Contact forces on a line: energy bounds for AAABBB with masses 6 : 1

Particles on a continuous line, at zero total momentum, have H = Σpᵢ²/2mᵢ − Σgᵢⱼ δ(xᵢ − xⱼ), with ħ = 1, masses m_A = 6 and m_B = 1, and couplings g_AA = 1, g_AB = 2 and g_BB = 0. Like particles are bosons. Bound the bottom E of the spectrum of AAABBB, and test its stability.

Bounds given as decimals are rounded outwards (lower ones down, upper ones up), and decimal values of ε down. Percentages come from the printed numbers.

Pairs. If the kinetic energy is shared out as Σaᵢⱼpᵢⱼ², with pᵢⱼ conjugate to xᵢ − xⱼ, each attractive pair contributes at least −g²/4a. With μ the reduced mass, the naive a = 1/(10μ) drops the pairs' overall motion, and Hall and Post's a = (mᵢ + mⱼ)/(2μΣm) does not. Their optimized version also mixes spectators' momenta into each pᵢⱼ (particles are numbered alphabetically). Percentages are gaps to the best upper bound, relative to its size.
The attractive pairs AA and AB get a = (1/30, 7/60) and E ≥ 3 × (−15/2) + 9 × (−60/7) = −1395/14 (149%), or a = (2/21, 7/36) and E ≥ 3 × (−21/8) + 9 × (−36/7) = −3033/56 (35%). With p₁₂ = (p₁ − p₂)/2 and p₁₄ = (p₁ − p₄)/2 + (3/10)(p₂ + p₃) + (117/340)(p₅ + p₆), the shares can be a = (0.073687, 0.23389), rounded down, and E ≥ −48.66 (22%).

Orderings. Cut space into the orderings of the particles, and split each contact's g into shares y and y′ for the two orderings that meet there. In one ordering, give the particles numbers u that step up by y from left to right. Completing the squares |∂ᵢΨ + 2mᵢuᵢΨ|², with Σmu shifted to 0, absorbs those shares and leaves the energy ε = −2[Σmu² − (Σmu)²/Σm], so E ≥ min ε. One choice is y = g/2. Another is Barta's, 2mᵢuᵢ = −∂ᵢ ln ψ for ψ = exp(−Σκᵢⱼ|xᵢ − xⱼ|) with κ = μg, and then ε is ψ's local energy. Mirror images are counted together.
Here κ = 3 (AA), 12/7 (AB) and 0 (BB).
ordering | ε for y = g/2 | 2mu from ψ | its ε
AAABBB | −123/7 | −78/7, −36/7, 6/7, 36/7, 36/7, 36/7 | −366/7
AABABB | −1357/21 | −78/7, −36/7, 12/7, 30/7, 36/7, 36/7 | −42
AABBAB | −163/3 | −78/7, −36/7, 12/7, 12/7, 54/7, 36/7 | −1650/49
AABBBA | −303/7 | −78/7, −36/7, 12/7, 12/7, 12/7, 78/7 | −1338/49
ABAABB | −172/3 | −78/7, −12/7, −12/7, 30/7, 36/7, 36/7 | −1962/49
ABABAB | −820/7 | −78/7, −12/7, −12/7, 12/7, 54/7, 36/7 | −222/7
ABABBA | −2140/21 | −78/7, −12/7, −12/7, 12/7, 12/7, 78/7 | −1242/49
ABBAAB | −1069/21 | −78/7, −12/7, −12/7, 12/7, 54/7, 36/7 | −222/7
BAAABB | −135/7 | −36/7, −54/7, −12/7, 30/7, 36/7, 36/7 | −2274/49
BAABAB | −1321/21 | −36/7, −54/7, −12/7, 12/7, 54/7, 36/7 | −1866/49
Halving is limited by ABABAB, where u = (0, 1, 2, 3, 4, 5) and E ≥ −2[155 − 45²/21] = −820/7 (193%). Barta's choice is limited by AAABBB, and gives E ≥ −366/7 (31%).

Best shares. Maximizing min ε, with y + y′ ≥ g at each contact, is a convex problem, whose solution is rounded here. The last column compares its multipliers with the orderings' probabilities in the best one-term trial state, each rounded so that they add up to 1.
ordering | y | ε | probability
AAABBB | 0.5, 0.5, 2.084, 0, 0 | −40.34 | 0.112 / 0.094
AABABB | 0.5, 1.116, −0.084, 1.771, 0 | −40.34 | 0.092 / 0.088
AABBAB | 0.5, 1.233, 0, 0.229, 1.502 | −40.36 | 0.054 / 0.061
AABBBA | 0.5, 1.336, 0, 0, 0.498 | −40.34 | 0.017 / 0.024
ABAABB | 0.177, 0.884, 0.5, 1.86, 0 | −40.33 | 0.108 / 0.107
ABABAB | 0.262, 0.767, 0.872, 0.14, 1.567 | −40.37 | 0.065 / 0.073
ABABBA | 0.346, 0.664, 1, 0, 0.433 | −40.34 | 0.021 / 0.030
ABBAAB | 0.355, 0, 1.128, 0.5, 1.654 | −40.34 | 0.062 / 0.073
BAAABB | 1.823, 0.5, 0.5, 1.959, 0 | −40.34 | 0.287 / 0.267
BAABAB | 1.738, 0.5, 1, 0.041, 1.645 | −40.36 | 0.182 / 0.183
So E ≥ −40.37, and with six decimals in y, E ≥ −40.35 (0.80%, 0.1 s).

Upper bounds. The state exp(−Σ c × gap between neighbours) is continuous if each rate c depends only on the two groups that the gap separates, and an ordering then has weight Π1/c, as does its mirror image.
Barta's ψ has c = 78/7 (A|AABBB), 36/7 (B|AAABB), 114/7 (AA|ABBB), 90/7 (AB|AABB), 72/7 (BB|AAAB), 108/7 (AAA|BBB) and 102/7 (AAB|ABB), and the weighted mean of its ε gives E ≤ −39.46. Rates (12, 4.8, 17, 14, 9.6, 14, 15) give −39.78, and a sum of six such terms gives −40.03 (8.5 s).

Result. The same method bounds the fragments, whose energies are the break-up thresholds. For the whole cluster, −40.35 ≤ E ≤ −40.03. The thresholds obey E(AAABB) ≥ −28.52, E(AABBB) ≥ −18.30, E(AAAB) + E(BB) ≥ −17.04 and E(AABB) + E(AB) ≥ −14.26, and the rest are no lower than the last, so AAABBB is stable by at least 11.